Certified correlations of the spin-1 Heisenberg asymmetric sawtooth chain

Each cell n ∈ ℤ has spins aₙ and bₙ of length 1 (ħ = 1), and

H = Σₙ [aₙ·bₙ + 0.5 bₙ·aₙ₊₁ + 0.25 aₙ·aₙ₊₁].

Bound the mean of O = bₙ·aₙ₊₁, averaged over n, in every ground state, and then other correlations.

Bounds are rounded outwards (lower ones down, upper ones up). Widths come from the printed bounds.

The spectrum of O runs from −2 to 1. A matrix-product state of bond dimension χ = 48 has energy at most U = −2.0553 per cell. A ground state of H is a trial state for H + tΣₙO, so if that operator's energy is at least L(t), then t⟨O⟩ ≥ L(t) − U.

For t = 0.25, that operator is the sum of the translates of

K = a₁·b₁ + 0.75 b₁·a₂ + 0.25 a₁·a₂.

For total spin 1, with a₁ + b₁ of length 0, 1 or 2, the matrix is [[−2, √3/3, 0], [√3/3, −3/2, √15/12], [0, √15/12, −1/2]]. The sectors of K begin at −2 for total spin 0, −2.3962 for 1, −√7/4 ≈ −0.661 for 2 and 2 for 3. The lowest is a root of 16λ³ + 64λ² + 69λ + 18. So ⟨O⟩ ≥ (−2.397 + 2.0553)/0.25 ≥ −1.367.

For t = −0.25, take

K = a₁·b₁ + 0.25 b₁·a₂ + 0.25 a₁·a₂.

For total spin 1, with a₁ + b₁ of length 0, 1 or 2, the matrix is [[−2, 0, 0], [0, −5/4, 0], [0, 0, 1/4]]. The sectors of K begin at −1.5 for total spin 0, −2 for 1, −0.75 for 2 and 1.5 for 3. So ⟨O⟩ ≤ (−2 + 2.0553)/(−0.25) ≤ −0.221.

Averaged over translations, any state's density matrix on the consecutive sites a₁, b₁, a₂, b₂, a₃, b₃, a₄ (written a₁…a₄) has equal marginals on its first and last five spins. Minimizing the energy over all such matrices, at round values of t picked with hindsight from the optimization below, gives:

t | L(t) | ⟨O⟩
−0.1 | −2.0197 | ≤ −0.356
−0.05 | −2.0373 | ≤ −0.360
−0.02 | −2.05130 | ≤ −0.200
0.02 | −2.07478 | ≥ −0.974
0.05 | −2.0962 | ≥ −0.818
0.1 | −2.1388 | ≥ −0.835

With t optimized for each side (in places only coarsely), and shown rounded, the interval closes as follows. Each row rests on separate certificates, which are not printed. Widths are fractions of the operator's spectral range.

best cluster tried of each length, by L(0) | L(0) | best t found (lower, upper) | ⟨O⟩ | width | time
a₁b₁a₂ | −2.115 | 0.2969, −0.186 | −1.359 to −0.256 | 37% | 0.3 s
a₁…b₂ | −2.115 | 0.30, −0.18114 | −1.359 to −0.257 | 37% | 0.05 s
a₁…a₃ | −2.075 | 0.1194, −0.108 | −1.021 to −0.321 | 23% | 0.1 s
a₁…b₃ | −2.075 | 0.1194, −0.108 | −1.021 to −0.321 | 23% | 0.2 s
a₁…a₄ | −2.0624 | 0.0629, −0.0675 | −0.812 to −0.370 | 15% | 3 s

Without any U, a₁…a₄ allows −2 to 1; with U = −1.24999 (χ = 1), −1.958 to 0.974; with U = −1.898 (χ = 2), −1.474 to 0.292; with U = −2.0532 (χ = 4), −0.843 to −0.341.

The same method bounds other means. The last two columns, from the density matrix that gives L(0) and from the trial state, are uncertified.

operator | spectral range | proved on a₁…a₄ | width | at L(0) | trial state
aₙ·bₙ | 3 | −1.953 to −1.796 | 5.2% | −1.887 | −1.919
bₙ·aₙ₊₁ | 3 | −0.812 to −0.370 | 15% | −0.587 | −0.478
aₙ·aₙ₊₁ | 3 | 0.323 to 0.605 | 9.4% | 0.472 | 0.410
(aₙ·bₙ)² | 3 | 3.393 to 3.858 | 16% | 3.663 | 3.759
(bₙ·aₙ₊₁)² | 3 | 1.515 to 1.830 | 11% | 1.663 | 1.600
bₙ·bₙ₊₁ | 3 | 0.323 to 0.606 | 9.4% | 0.473 | 0.410
aₙ·bₙ₊₁ | 3 | −0.600 to −0.313 | 9.6% | −0.459 | −0.416
bₙ·aₙ₊₂ | 3 | −0.510 to −0.089 | 14% | −0.306 | −0.141
aₙ·aₙ₊₂ | 3 | 0.092 to 0.469 | 13% | 0.295 | 0.150

These averages over n have consequences. The spins aₙ and bₙ are entangled for at least some n, as −1.796 < −1, the limit for separable states. The term 0.25 aₙ·aₙ₊₁ has a positive mean energy, at least 0.080.